He₂³⁺ at a bond length of 4: a lower bound from the local energy, built term by term

An electron moves around two fixed nuclei on the z axis: A, of charge 2, at z = −2, and B, of charge 2, at z = 2. Its distances are a from A and b from B. E is the ground-state energy. In atomic units, without the constant Coulomb energy between A and B,
  H = −∇²/2 + V, with V = −2/a − 2/b.
A large variational calculation gives E ≈ −2.51028 (computed), and the continuum starts at 0. The task is to prove a lower bound without a basis set.

Use the prolate spheroidal coordinates λ = (a + b)/4 and μ = (a − b)/4, and let p = λ² − μ², so that λ ≥ 1, −1 ≤ μ ≤ 1 and V = −2λ/p. The lowest state is unique and has no nodes, so it is a function of λ and μ that is even in μ. With Δ = ∇²,
  |∇λ|² = (λ² − 1)/(4p), |∇μ|² = (1 − μ²)/(4p), ∇λ·∇μ = 0, Δλ = λ/(2p), Δμ = −μ/(2p).

The local energy of φ = exp(−S) is
  W = Hφ/φ = V + ΔS/2 − |∇S|²/2.
For any state ψ of this form, integration by parts gives ⟨ψ|H − W|ψ⟩ = ∫|∇ψ − ψ∇φ/φ|²/2 ≥ 0, so E ≥ inf W (Barta's inequality). Here S must be finite inside the region. It may have cusps, but no kink across a surface, which would add a delta function to W. W is concave in the coefficients of S, so optimizing them is a convex problem with one constraint for each configuration, and only a few constraints are active. Adding a multiple of f to S changes W at the rate Δf/2 − ∇S·∇f. It can raise the best bound by at most its coefficient times the sum of these rates, weighted by the active constraints' Lagrange multipliers. Limits are for ε → 0⁺. Where W diverges, the constraint is that its leading coefficient is not negative, and the rates are those of that coefficient. The rates use the printed coefficients. Multipliers and optimized values are only computed. The multipliers add up to 1, apart from those where W diverges, and negligible ones are left out. “Proved” means that W ≥ the bound, with its denominators cleared, was verified rigorously for all configurations by Bernstein subdivision. Proved bounds are rounded down, and the gaps and their percentages come from the bounds and E as printed.

Start with S = αλ, for which
  W = −α²(λ² − 1)/(8p) + (α − 8)λ/(4p).
With α = 8, E ≥ −8 is proved, which leaves a gap of 5.5 to the computed E.
At the optimum, the active constraints are:
  (1) λ = 1.5, μ = 1 (on the axis, 1.0 from B): W = −α²/8 + 3α/10 − 12/5, multiplier 1
  (2) λ = 1 + ε, μ = 1 (at B): εW → α/8 − 1, multiplier 14

Each new term comes from a scan of simple ones, with constants sized from the variational wave function. Every candidate in turn is added, with all the coefficients roughly optimized, and one is picked by how much of the gap it closes, with a penalty for a long Δf. The other candidates shown are sampled afterwards, favouring those that gain, but leaving out any that beat it or nearly tie. Pairs of the candidates shown are tried too, though some may be skipped. A pair is kept only if it looks clearly better than those tried that include the term picked and have no tiny coefficient. The search also tries dropping a term that it added earlier, or changing any constant in it. These tries are reported only when they are adopted.

Round 1. About 17 candidates are tried for a term βf, including these:
  f = λμ², Δf = (λ − 2λμ²)/(2p).
  f = ln(λ² + μ²), Δf = (2 + λ² + μ²)/(2(λ² + μ²)²).
  f = 1/λ, Δf = −1/(2λ³p).
  f = μ⁶, Δf = 3(5μ⁴ − 7μ⁶)/(2p).
  f = μ²/λ, Δf = (1/λ − μ²/λ³ − 3μ²/λ)/(2p).
  f = ln(2 + μ²), Δf = (2(1 − 3μ²)/(2 + μ²) + 4(μ⁴ − μ²)/(2 + μ²)²)/(4p).
One more from the sample is left out, because its weighted sum of rates is unreliable.
With all the coefficients optimized again:
  f | rates at (1), (2) | weighted sum | best β | bound
  λμ² | −2.3, −0.13 | −4.1 | −2.5 | −3.95
  ln(λ² + μ²) | −1.7, 0 | −1.7 | no gain (meaning under about 1% of what is left to gain)
  1/λ | 0.83, −0.13 | −0.99 | no gain
  μ⁶ | −1.2, −0.75 | −12 | −0.74 | −3.51
  μ²/λ | 0.56, −0.38 | −4.8 | −2.4 | −2.94
  ln(2 + μ²) | −0.13, −0.083 | −1.3 | −5.9 | −2.60
Keep ln(2 + μ²), so that S = αλ + β ln(2 + μ²).
With β = −5.9 and α = 4.2, E ≥ −2.607 is proved, which leaves a gap of 0.097.
At the optimum, the active constraint is:
  (1) λ = 1.127, μ = 0.88 (0.49 from B): multiplier 1

Round 2. About 16 candidates are tried for a term γf, including these:
  f = ln(0.2 + μ²), Δf = (2(1 − 3μ²)/(0.2 + μ²) + 4(μ⁴ − μ²)/(0.2 + μ²)²)/(4p).
  f = ln(2 + λ² − μ²), Δf = (4(λ² − μ² − λ⁴ + μ⁴)/(2 + λ² − μ²)² − 2(2 − 3λ² − 3μ²)/(2 + λ² − μ²))/(4p).
  f = μ²/λ.
  f = ln(0.5 + μ²), Δf = (2(1 − 3μ²)/(0.5 + μ²) + 4(μ⁴ − μ²)/(0.5 + μ²)²)/(4p).
  f = μ⁶.
  f = μ²/(3 + λ), Δf = (2(1 − 3μ²)/(3 + λ) − 2λμ²/(3 + λ)² + 2μ²(λ² − 1)/(3 + λ)³)/(4p).
One more from the sample is left out, because its weighted sum of rates is unreliable.
With all the coefficients optimized again:
  f | rate at (1) | best γ | bound
  ln(0.2 + μ²) | −0.10 | −0.66 | −2.537
  ln(2 + λ² − μ²) | −0.066 | −0.33 | −2.588
  μ²/λ | 0.15 | 0.12 | −2.590
  ln(0.5 + μ²) | −0.044 | −1.2 | −2.547
  μ⁶ | 0.97 | 0.040 | −2.578
  μ²/(3 + λ) | 0.022 | 1.9 | −2.577
Keep ln(0.2 + μ²), so that S = αλ + β ln(2 + μ²) + γ ln(0.2 + μ²).
With γ = −0.67, β = −4.212 and α = 4.1, E ≥ −2.538 is proved, which leaves a gap of 0.028.
At the optimum, the active constraints are:
  (1) λ = 1.13, μ = 0.73 (0.80 from B): multiplier 0.72
  (2) λ = 1.13, μ = 1 (on the axis, 0.26 from B): multiplier 0.28
Constraint (2) lies on μ = 1, where
  W = −α²/8 − (2β + 5γ)/(12(λ² − 1)) + (α − 8)λ/(4(λ² − 1)).

Round 3. Try other constants in the term ln(2 + μ²), written as ln(k + μ²):
  k = 0.3: −2.6258
  k = 1: −2.5579
  k = 5: −2.5318
  k = 10: −2.5422
Keep k = 5, so that S = αλ + β ln(5 + μ²) + γ ln(0.2 + μ²).
With γ = −0.958, β = −7.04 and α = 4.1, E ≥ −2.532 is proved, which leaves a gap of 0.022.
At the optimum, the active constraints are:
  (1) λ = 1.13, μ = 0.9 (0.46 from B): multiplier 0.84
  (2) λ = 1.13, μ = 0 (in the midplane): multiplier 0.16
Constraint (2) lies on μ = 0, where
  W = (β + 25γ)/(20λ²) − α²(λ² − 1)/(8λ²) + (α − 8)/(4λ).

Round 4. About 12 candidates are tried for a term δf, including these:
  f = 1/λ.
  f = μ²/(0.2 + μ²), Δf = (2(1 − 3μ²)/(0.2 + μ²) + 2(7μ⁴ − 5μ²)/(0.2 + μ²)² + 8(μ⁴ − μ⁶)/(0.2 + μ²)³)/(4p).
  f = ln(1 + λ² − μ²), Δf = (4(λ² − μ² − λ⁴ + μ⁴)/(1 + λ² − μ²)² − 2(2 − 3λ² − 3μ²)/(1 + λ² − μ²))/(4p).
One more from the sample is left out, because its weighted sum of rates is unreliable.
With all the coefficients optimized again:
  f | rates at (1), (2) | weighted sum | best δ | bound
  1/λ | 0.10, 0.038 | 0.090 | 0.12 | −2.5216
  μ²/(0.2 + μ²) | −0.075, 0.98 | 0.094 | 0.11 | −2.5235
  ln(1 + λ² − μ²) | −0.12, −0.090 | −0.12 | −0.037 | −2.5276
Keep 1/λ, so that S = αλ + β ln(5 + μ²) + γ ln(0.2 + μ²) + δ/λ.
With δ = 0.12, γ = −0.95, β = −7.06 and α = 4.201, E ≥ −2.522 is proved, which leaves a gap of 0.012.
At the optimum, the active constraints are:
  (1) λ = 1.22, μ = 0.9 (0.64 from B): multiplier 0.66
  (2) λ = 1.22, μ = 0 (in the midplane): multiplier 0.18
  (3) λ = 1, μ = 0.9 (between A and B, 0.20 from B): multiplier 0.16
Constraint (3) lies on λ = 1, where
  W = (α − δ − 8)/(4(1 − μ²)) − γμ²/(2(1 − μ²)(0.2 + μ²)) − βμ²/(2(1 − μ²)(5 + μ²)) + γ/(4(0.2 + μ²)) − γμ²/(2(0.2 + μ²)²) + β/(4(5 + μ²)) − βμ²/(2(5 + μ²)²) − (2γμ/(0.2 + μ²) + 2βμ/(5 + μ²))²/8.

Round 5. About 11 candidates are tried for a term ηf, including these:
  f = ln(λ² + μ²).
  f = μ²/λ.
  f = ln(2 + λ² − μ²).
  f = ln(1 + λ² − μ²).
  f = μ²/(0.2 + μ²).
With all the coefficients optimized again:
  f | rates at (1), (2), (3) | weighted sum | best η | bound
  ln(λ² + μ²) | −0.371, −0.160, 1.26 | −0.072 | no gain
  μ²/λ | 0.21, 0.14, −1.2 | −0.028 | no gain
  ln(2 + λ² − μ²) | −0.28, −0.14, 1.2 | −0.018 | −0.049 | −2.5209
  ln(1 + λ² − μ²) | −0.525, −0.204, 2.04 | −0.057 | −0.014 | −2.5210
  μ²/(0.2 + μ²) | −0.051, 0.84, −0.18 | 0.089 | 0.11 | −2.5128
Keep μ²/(0.2 + μ²), so that S = αλ + β ln(5 + μ²) + γ ln(0.2 + μ²) + δ/λ + ημ²/(0.2 + μ²).
With η = 0.11, δ = 0.12, γ = −1.0626, β = −6.567 and α = 4.1906, E ≥ −2.5129 is proved, which leaves a gap of 0.0026.
The search went further, but those steps are left out, as each gained little or was not proved.

In all, S = 4.1906λ − 6.567 ln(5 + μ²) − 1.0626 ln(0.2 + μ²) + 0.12/λ + 0.11μ²/(0.2 + μ²)
gives E ≥ −2.5129. The gap is 0.048% of the first one, and 0.10% of the binding energy. Optimized, all the terms give −2.5128, and leaving out one that was added earlier would give:
  without ln(5 + μ²): −2.669
  without ln(0.2 + μ²): −2.604
  without 1/λ: −2.5235